Lower bounds from smaller clusters, for charges (+1, +4, −2, −3) of masses (3, 2, 1, 1) in a plane

Four point charges move in a continuous plane, with H = Σ pᵢ²/2mᵢ + Σᵢ<ⱼ qᵢqⱼ/rᵢⱼ and ħ = 1. Particles 1 to 4 have charges +1, +4, −2, −3 and masses 3, 2, 1, 1. E is the bottom of the spectrum, at zero total momentum. Labels such as 13 name groups of particles. Bound E by splitting H.

Bounds are rounded outwards (lower ones down, upper ones up). Gaps, and percentages of them, come from the printed numbers.

If H is split into pieces, E is at least the sum of their ground energies. An attraction −g/r with kinetic energy νk²/2, where the momentum k is conjugate to the separation, has the ground energy −2g²/ν. An isolated pair has ν = 1/mᵢ + 1/mⱼ:
attracting pairs | g | ν | energy alone
13 | 2 | 4/3 | −6
14 | 3 | 4/3 | −13.5
23 | 8 | 1.5 | −256/3
24 | 12 | 1.5 | −192

Drop the repulsions (12, 34) and divide each particle's kinetic energy equally among its attractions. Rounded down, the pairs get ν₁₃ = ν₁₄ = 2/3; ν₂₃ = ν₂₄ = 0.75, so E ≥ −2[4/(2/3) + 9/(2/3) + 64/0.75 + 144/0.75] ≥ −593.67. Better, particle 1 gives 0.25 to 13 and 0.75 to 14; 2 gives 0.1 to 23 and 0.9 to 24; 3 gives 0.14 to 13 and 0.86 to 23; 4 gives 0.09 to 14 and 0.91 to 24. Then ν₁₃ = 0.2233; ν₁₄ = 0.34; ν₂₃ = 0.91; ν₂₄ = 1.36, and E ≥ −2[4/0.2233 + 9/0.34 + 64/0.91 + 144/1.36] ≥ −441.20.

At zero total momentum p₁ can be eliminated, and any combination Σcₙpₙ with cⱼ − cᵢ = 1 (and c₁ = 0) is conjugate to the separation of i and j. A semidefinite program picks
k₁₃ = 0.588p₂ + p₃ + 0.547p₄, ν₁₃ = 0.43
k₁₄ = 0.77p₂ + 0.642p₃ + p₄, ν₁₄ = 0.595
k₂₃ = −0.31p₂ + 0.69p₃ − 0.182p₄, ν₂₃ = 1.33
k₂₄ = −0.375p₂ − 0.13p₃ + 0.625p₄, ν₂₄ = 1.445
To three decimals, Σνk² is 0.832p₂² + 1.333p₃² + 1.332p₄² + 0.666p₂·p₃ + 0.666p₂·p₄ + 0.666p₃·p₄, and twice the kinetic energy is 0.833p₂² + 1.333p₃² + 1.333p₄² + 0.667p₂·p₃ + 0.667p₂·p₄ + 0.667p₃·p₄. Unrounded, the latter minus the former is positive semidefinite. So E ≥ −2[4/0.43 + 9/0.595 + 64/1.33 + 144/1.445] ≥ −344.41.

A triple can also keep part of a repulsion. Each takes a positive part of the kinetic form, which fixes its three ν (rounded here, with their shares of the isolated values; the rest of each is spent in triples that lack that pair). Its energy is at least inf (hφ)/φ for its Hamiltonian h and any φ > 0 (Barta). Here log φ is a polynomial of 255 terms in compactified distances, and Bernstein expansions verify the infimum. With optimized shares:
234: potential −7.28/r₂₃ − 7.92/r₂₄ + 6/r₃₄, with ν₂₃ = 1.2634 (84%), ν₂₄ = 0.9723 (65%), ν₃₄ = 1.2806 (64%). Its pair 24 alone would have −129.0, and the triple is above −140.260.
123: potential −2/r₁₃ − 0.72/r₂₃ + 0.96/r₁₂, with ν₁₃ = 0.8428 (63%), ν₂₃ = 0.2299 (15%), ν₁₂ = 0.2469 (30%). Its pair 13 alone would have −9.492, and the triple is above −9.944.
124: potential −3/r₁₄ − 4.08/r₂₄ + 3.04/r₁₂, with ν₁₄ = 0.6963 (52%), ν₂₄ = 0.5276 (35%), ν₁₂ = 0.1734 (21%). Its pair 24 alone would have −63.10, and the triple is above −63.985.
No attraction goes to 134. So E ≥ −140.260 − 9.944 − 63.985 ≥ −214.19.

From above, 200 correlated Gaussians give E ≤ −208.87, in ball arithmetic. Relative to that energy:
pieces | E ≥ | gap | seconds
pairs, equal shares | −593.67 | 184% | –
pairs, tuned shares | −441.20 | 111% | –
pairs, mixed momenta | −344.41 | 65% | 0.03
triples | −214.19 | 2.5% | 140
Thus −214.19 ≤ E ≤ −208.87, from the row for triples. Triples close 96% of the gap that pairs leave.

The rest is uncertified. The triples' own trial energies add up to −212.62, so up to about 30% of their gap comes from bounding them, and the rest from the splitting. With the repulsions dropped, the best triples would give about −337. In the Gaussian state the repulsion is 18.6 (12) and 52.1 (34), or 52% of the pairs' gap of 135.54. Each triple's mean in that state exceeds its bound. The last column is the loss, relative to |E|, of the best splitting without that triple and its copies.
triple | mean | excess, over all copies | loss without it
234 | −138.281 | 1.979 | 35%
123 | −8.495 | 1.449 | 2.1%
124 | −62.099 | 1.886 | 9.7%

The relaxations' optimal ⟨1/r⟩, beside the Gaussian state's:
pairs | coupling | pairs' optimum | triples' optimum | Gaussians
12 | +4 | dropped | 5.5 | 4.66
13 | −2 | 18.6 | 7.9 | 5.69
14 | −3 | 20.2 | 7.1 | 4.99
23 | −8 | 24.1 | 13 | 11.9
24 | −12 | 33.2 | 30 | 30.6
34 | +6 | dropped | 8.5 | 8.68